A lower bound worked in full for triplet isodiazene (H₂NN), (4e, 4o)

The model geometry, chosen for the triplet, is Cs, with these bond lengths in Å: N1–N2 1.33; N1–H1, N1–H2 1.02. Angles: H1–N1–H2 111°, H1–N1–N2 114°. H is the Coulomb Hamiltonian of 4 electrons in the 4 natural orbitals of a ³A″ CASSCF/cc-pVDZ solution, with 6 inner orbitals (5 a′, 1 a″) kept full.

Orbitals (Cs labels; main atomic weights):
1 (a′): σ(N1–N2); N1 2p 44%, N2 2p 44%
2 (a′): π*(N1–N2); N2 2p 86%, N1 2p 11%
3 (a″): N2 2p
4 (a′): σ*(N1–N2); N2 2p 39%, N1 2p 32%

With E_pq = Σ_σ a†_pσ a_qσ, and leaving out the constant energy of the nuclei and inner orbitals, H = Σ h_pq E_pq + ½ Σ (pq|rs)(E_pq E_rs − δ_qr E_ps). The integrals below, rounded to whole millihartrees (mEh), define this finite model, whose lower bounds say nothing about the continuum. Those not related to them by permutation symmetry are zero.
h₁₁ = −2655, h₂₂ = −2019, h₃₃ = −2101, h₄₄ = −1669, h₁₂ = −13, h₁₄ = 215
(11|11) = 763, (22|22) = 624, (33|33) = 672, (44|44) = 818, (11|22) = 535, (11|33) = 541, (11|44) = 762, (22|33) = 583, (22|44) = 581, (33|44) = 586
(12|12) = 21, (13|13) = 27, (14|14) = 205, (23|23) = 31, (24|24) = 31, (34|34) = 31
(11|12) = −2, (11|14) = 10, (11|24) = −7, (12|14) = −12, (12|22) = 7, (12|24) = −20, (12|33) = 8, (12|44) = −4, (13|23) = 1, (13|34) = −26, (14|22) = −112, (14|24) = −6, (14|33) = −137, (14|44) = −8, (22|24) = 4, (23|34) = 1, (24|33) = 3, (24|44) = −4

Enclose its lowest triplet energy E by a trial state and a certificate short enough to check.

Energy bounds are rounded outwards (lower ones down, upper ones up), and floors on eigenvalues and the certificate's constant are rounded down. Gaps come from the printed energies.

The determinant Φ with occupations |2110⟩ and parallel open spins has E₀ = 2h₁₁ + h₂₂ + h₃₃ + (11|11) + 2(11|22) + 2(11|33) + (22|33) − (12|12) − (13|13) − (23|23) = −6011. These orthogonal functions have its spin:
E₄₁²Φ/2, with coupling to Φ (14|14) = 205, lies −2h₁₁ + 2h₄₄ − (11|11) + (44|44) − 2(11|22) − 2(11|33) + 2(22|44) + 2(33|44) + (12|12) + (13|13) − (24|24) − (34|34) = 2195 above it
E₃₁E₄₃Φ, with squared norm 2 and coupling to Φ −h₁₄ − (11|14) + (12|24) + 2(13|34) − (14|22) − (14|33) = −48
E₄₂E₂₁Φ, with squared norm 2 and coupling to Φ h₁₄ + (11|14) + (12|24) + (14|22) + (14|33) = −44
On Φ and these, H − E₀ has the lower triangle [0; 205, 2195; −48, 68, 2014; −44, 24, −184, 2030]. The coefficients 1, −0.09, 0.03, 0.02 give E ≤ −6011 − 21.8103/1.0107 ≤ −6032.57. Full CI, which is numerically exact, gives E ≤ −6032.793, so the correlation energy E₀ − E is 21.793 mEh.

On 4 electrons, H is a sum over pairs of K = (h + h′)/3 + v, where h and h′ act on the pair's two electrons and v is their repulsion. A triplet has on average 2 singlet and 4 triplet pairs. Each costs at least K's lowest eigenvalue for its spin (the D condition). The normalized pair 11 has 2×(−2655)/3 + 763 = −1007.0, and 12 has (−2655 − 2019)/3 + 535 ± 21. Here are K's blocks, as rounded lower triangles, each with a floor on its eigenvalues that was proved by exact elimination.
Singlet 11, 12, 14, 22, 24, 33, 44: [−1007.0; −9.0, −1002.0; 115.5, −19.0, −474.3; 21.0, 3.8, −28.3, −722.0; −17.0, −60.3, −14.3, 5.7, −617.3; 27.0, 1.4, −36.8, 31.0, 1.4, −728.7; 205.0, −8.5, 90.0, 31.0, −5.7, 31.0, −294.7] ≥ −1078.4
Singlet 13, 23, 34: [−1017.3; 4.7, −759.3; −91.3, 4.0, −639.7] ≥ −1038.4
Triplet 12, 14, 24: [−1044.0; 5.0, −884.3; 20.3, −2.3, −679.3] ≥ −1045.3
Triplet 13, 23, 34: [−1071.3; 2.7, −821.3; 39.3, −2.0, −701.7] ≥ −1075.6
So E ≥ −2×1078.4 − 4×1075.6 = −6459.2, a gap of 1957% of the correlation energy.

Holes give the Q condition. The full shell has the Fock elements F₁₁ = −2655 + 763 + 2×535 − 21 + 2×541 − 27 + 2×762 − 205 = 1531, F₂₂ = −2019 + 624 + 2×535 − 21 + 2×583 − 31 + 2×581 − 31 = 1920, F₃₃ = −2101 + 672 + 2×541 − 27 + 2×583 − 31 + 2×586 − 31 = 1902, F₄₄ = −1669 + 818 + 2×762 − 205 + 2×581 − 31 + 2×586 − 31 = 2740, F₁₂ = 5, F₁₄ = −235 and F₂₄ = 3, and the energy tr(h + F) = −351. Its 4 holes have −F for h and the same repulsion, and form 2 singlet and 4 triplet pairs.
Singlet 11, 12, 14, 22, 24, 33, 44: [−257.7; −5.2, −594.3; 124.9, −20.0, −456.7; 21.0, 7.5, −28.3, −656.0; −17.0, −53.7, −11.7, 4.2, −941.3; 27.0, 1.4, −36.8, 31.0, 1.4, −596.0; 205.0, −8.5, 99.5, 31.0, −7.1, 31.0, −1008.7] ≥ −1071.9
Singlet 13, 23, 34: [−576.3; 7.3, −660.0; −84.7, 3.0, −930.3] ≥ −949.7
Triplet 12, 14, 24: [−636.3; 4.0, −866.7; 13.7, 0.3, −1003.3] ≥ −1003.9
Triplet 13, 23, 34: [−630.3; 5.3, −722.0; 32.7, −1.0, −992.3] ≥ −995.3
So E ≥ −351 − 2×1071.9 − 4×1003.9 = −6510.4, a gap of 2192%.

Subtracting squares first does better. Let γ_pq = ⟨E_pq⟩ and Γ_pq,rs = Σ_στ ⟨a†_pσ a†_qτ a_sτ a_rσ⟩ = Γ_qp,sr = Γ_rs,pq in a real state, so that ⟨H⟩ = Σ h_pq γ_pq + ½ Σ (pr|qs) Γ_pq,rs. ‖B‖² is ⟨B†B⟩ summed over any spin components, P†_pq = a†_p↑a†_q↓ + a†_q↑a†_p↓ (one term if p = q), and σ_pq = a†_p σ a_q with Pauli's matrices.
s₁ = ‖P†₁₄ + 0.31P†₁₁ + 0.03P†₄₄ − 0.02P†₁₂‖² = 2.0978 − 1.0965γ₁₁ − 0.0004γ₂₂ − 1.0009γ₄₄ + 0.0124γ₁₂ − 0.68γ₁₄ + 0.04γ₂₄ + 0.04805Γ₁₁,₁₁ + 0.0004Γ₁₂,₁₂ + 0.0004Γ₁₂,₂₁ + Γ₁₄,₁₄ + Γ₁₄,₄₁ + 0.00045Γ₄₄,₄₄ − 0.0124Γ₁₁,₁₂ + 0.62Γ₁₁,₁₄ + 0.0093Γ₁₁,₄₄ − 0.04Γ₁₂,₁₄ − 0.04Γ₁₂,₄₁ − 0.0012Γ₁₂,₄₄ + 0.06Γ₁₄,₄₄
s₂ = ‖P†₁₁ + 0.1P†₄₄ − 0.05P†₂₄‖² = 1.015 − γ₁₁ − 0.0025γ₂₂ − 0.0125γ₄₄ + 0.01γ₂₄ + 0.5Γ₁₁,₁₁ + 0.0025Γ₂₄,₂₄ + 0.0025Γ₂₄,₄₂ + 0.005Γ₄₄,₄₄ − 0.1Γ₁₁,₂₄ + 0.1Γ₁₁,₄₄ − 0.01Γ₂₄,₄₄
s₃ = ‖σ₁₄ − 0.1σ₄₁ + 0.06σ₃₃‖² = 0.03γ₁₁ + 0.0108γ₃₃ + 3γ₄₄ − 2.02Γ₁₄,₁₄ − 1.01Γ₁₄,₄₁ − 0.0108Γ₃₃,₃₃ + 0.6Γ₁₁,₄₄ − 0.216Γ₁₃,₃₄ − 0.108Γ₁₃,₄₃
s₄ = ‖E₁₃ − 0.1E₄₃‖² = 1.01γ₃₃ + Γ₁₃,₃₁ + 0.01Γ₃₄,₄₃ − 0.2Γ₁₃,₃₄
s₅ = ‖P†₃₃ + 0.23P†₁₁‖² = 1.0529 − 0.0529γ₁₁ − γ₃₃ + 0.02645Γ₁₁,₁₁ + 0.5Γ₃₃,₃₃ + 0.23Γ₁₁,₃₃
s₆ = ‖E₁₂ − 0.1E₄₂ − 0.01E₃₃‖² = 1.01γ₂₂ + 0.0001γ₃₃ + Γ₁₂,₂₁ + 0.01Γ₂₄,₄₂ + 0.0001Γ₃₃,₃₃ − 0.2Γ₁₂,₂₄ − 0.02Γ₁₃,₂₃ + 0.002Γ₂₃,₄₃
s₇ = ‖P†₁₁ − 0.32P†₁₄ − 0.31P†₁₂ + 0.11P†₄₄‖² = 1.4091 − 1.1985γ₁₁ − 0.0961γ₂₂ − 0.1145γ₄₄ + 0.62γ₁₂ + 0.7104γ₁₄ − 0.1984γ₂₄ + 0.5Γ₁₁,₁₁ + 0.0961Γ₁₂,₁₂ + 0.0961Γ₁₂,₂₁ + 0.1024Γ₁₄,₁₄ + 0.1024Γ₁₄,₄₁ + 0.00605Γ₄₄,₄₄ − 0.62Γ₁₁,₁₂ − 0.64Γ₁₁,₁₄ + 0.11Γ₁₁,₄₄ + 0.1984Γ₁₂,₁₄ + 0.1984Γ₁₂,₄₁ − 0.0682Γ₁₂,₄₄ − 0.0704Γ₁₄,₄₄
s₈ = ‖E₁₄ + 0.5E₂₂ − 0.5E₃₃ + 0.11E₄₁‖² = 0.0121γ₁₁ + 0.25γ₂₂ + 0.25γ₃₃ + γ₄₄ + 1.0121Γ₁₄,₄₁ + 0.25Γ₂₂,₂₂ − 0.5Γ₂₃,₂₃ + 0.25Γ₃₃,₃₃ + 0.22Γ₁₁,₄₄ + 1.11Γ₁₂,₄₂ − 1.11Γ₁₃,₄₃
s₉ = ‖P†₂₂ + 0.48P†₁₁‖² = 1.2304 − 0.2304γ₁₁ − γ₂₂ + 0.1152Γ₁₁,₁₁ + 0.5Γ₂₂,₂₂ + 0.48Γ₁₁,₂₂
s₁₀ = ‖σ₁₄ − 0.1σ₄₁ + 0.06σ₂₂‖² = 0.03γ₁₁ + 0.0108γ₂₂ + 3γ₄₄ − 2.02Γ₁₄,₁₄ − 1.01Γ₁₄,₄₁ − 0.0108Γ₂₂,₂₂ + 0.6Γ₁₁,₄₄ − 0.216Γ₁₂,₂₄ − 0.108Γ₁₂,₄₂

In ⟨H⟩ − 382s₁ − 177s₂ − 151.9s₃ − 48s₄ − 101.5s₅ − 39s₆ − 22s₇ − 21s₈ − 34.1s₉ − 82s₁₀, these coefficients change:
constant: −2.0978×382 − 1.015×177 − 1.0529×101.5 − 1.4091×22 − 1.2304×34.1 ≥ −1160.85
γ₁₁: −2655 + 1.0965×382 + 177 − 0.03×151.9 + 0.0529×101.5 + 1.1985×22 − 0.0121×21 + 0.2304×34.1 − 0.03×82 ≈ −2026.82
γ₂₂: −2019 + 0.0004×382 + 0.0025×177 − 1.01×39 + 0.0961×22 − 0.25×21 + 34.1 − 0.0108×82 ≈ −2027.72
γ₃₃: −2101 − 0.0108×151.9 − 1.01×48 + 101.5 − 0.0001×39 − 0.25×21 ≈ −2054.87
γ₄₄: −1669 + 1.0009×382 + 0.0125×177 − 3×151.9 + 0.1145×22 − 21 − 3×82 ≈ −2004.62
γ₁₂: −26 − 0.0124×382 − 0.62×22 ≈ −44.38
γ₁₄: 430 + 0.68×382 − 0.7104×22 ≈ 674.13
γ₂₄: −0.04×382 − 0.01×177 + 0.1984×22 ≈ −12.69
Γ₁₁,₁₁: 381.5 − 0.04805×382 − 0.5×177 − 0.02645×101.5 − 0.5×22 − 0.1152×34.1 ≈ 257.03
Γ₁₂,₁₂: 535 − 0.0004×382 − 0.0961×22 ≈ 532.73
Γ₁₂,₂₁: 21 − 0.0004×382 − 39 − 0.0961×22 ≈ −20.27
Γ₁₃,₃₁: 27 − 48 = −21
Γ₁₄,₁₄: 762 − 382 + 2.02×151.9 − 0.1024×22 + 2.02×82 ≈ 850.23
Γ₁₄,₄₁: 205 − 382 + 1.01×151.9 − 0.1024×22 − 1.0121×21 + 1.01×82 ≈ 35.73
Γ₂₂,₂₂: 312 − 0.25×21 − 0.5×34.1 + 0.0108×82 ≈ 290.59
Γ₂₃,₂₃: 583 + 0.5×21 = 593.5
Γ₂₄,₂₄: 581 − 0.0025×177 ≈ 580.56
Γ₂₄,₄₂: 31 − 0.0025×177 − 0.01×39 ≈ 30.17
Γ₃₃,₃₃: 336 + 0.0108×151.9 − 0.5×101.5 − 0.0001×39 − 0.25×21 ≈ 281.64
Γ₃₄,₄₃: 31 − 0.01×48 = 30.52
Γ₄₄,₄₄: 409 − 0.00045×382 − 0.005×177 − 0.00605×22 = 407.81
Γ₁₁,₁₂: −4 + 0.0124×382 + 0.62×22 ≈ 14.38
Γ₁₁,₁₄: 20 − 0.62×382 + 0.64×22 = −202.76
Γ₁₁,₂₂: 21 − 0.48×34.1 ≈ 4.63
Γ₁₁,₂₄: −24 + 0.1×177 = −6.3
Γ₁₁,₃₃: 27 − 0.23×101.5 ≈ 3.66
Γ₁₁,₄₄: 205 − 0.0093×382 − 0.1×177 − 0.6×151.9 − 0.11×22 − 0.22×21 − 0.6×82 ≈ 36.37
Γ₁₂,₁₄: −14 + 0.04×382 − 0.1984×22 ≈ −3.08
Γ₁₂,₂₄: −40 + 0.2×39 + 0.216×82 ≈ −14.49
Γ₁₂,₄₁: −24 + 0.04×382 − 0.1984×22 ≈ −13.08
Γ₁₂,₄₂: −224 − 1.11×21 + 0.108×82 ≈ −238.45
Γ₁₂,₄₄: −12 + 0.0012×382 + 0.0682×22 ≈ −10.04
Γ₁₃,₂₃: 16 + 0.02×39 = 16.78
Γ₁₃,₃₄: −52 + 0.216×151.9 + 0.2×48 ≈ −9.59
Γ₁₃,₄₃: −274 + 0.108×151.9 + 1.11×21 ≈ −234.28
Γ₁₄,₄₄: −16 − 0.06×382 + 0.0704×22 ≈ −37.37
Γ₂₃,₄₃: 6 − 0.002×39 ≈ 5.92
Γ₂₄,₄₄: −8 + 0.01×177 = −6.23
Sharing each, unrounded, among its equal moments gives new integrals, and a new K.
Singlet 11, 12, 14, 22, 24, 33, 44: [−837.15; −0.29, −839.04; 15.52, −10.20, −457.86; 4.63, −0.56, −28.28, −770.64; −4.45, −14.12, −17.40, 2.67, −733.39; 3.66, 1.41, −36.77, 31.00, 1.41, −806.64; 36.37, −7.10, 132.47, 31.00, −7.40, 31.00, −520.80] ≥ −841.50
Singlet 13, 23, 34: [−840.56; 1.99, −736.36; −9.58, 1.85, −736.65] ≥ −841.49
Triplet 12, 14, 24: [−798.51; 2.89, −529.32; −0.37, −5.40, −793.72] ≥ −798.57
Triplet 13, 23, 34: [−798.56; −0.01, −798.36; −0.01, 0.15, −797.69] ≥ −798.57
So E ≥ −1160.85 − 2×841.50 − 4×798.57 = −6038.13, a gap of 24%, and with the short trial state −6038.13 ≤ E ≤ −6032.57.

What each square buys, with the weights optimized afresh each time:
square | E ≥ with those up to it | E ≥ with all but it
s₁ | −6308 | −6129.1
s₂ | −6234 | −6131.9
s₃ | −6112.7 | −6045.7
s₄ | −6093.8 | −6083.0
s₅ | −6083.6 | −6079.0
s₆ | −6065.9 | −6066.3
s₇ | −6052.1 | −6052.0
s₈ | −6045.0 | −6047.8
s₉ | −6041.3 | −6041.8
s₁₀ | −6037.9 | −6041.3

A semidefinite program over all squares of aa, a†a† and a†a (DQG) certifies −6034.039 (a gap of 5.7%, in 0.03 s). Adding T1 and T2′, the sums of two squares of cubic operators whose three-electron terms cancel, gives −6032.794 (exact but for rounding).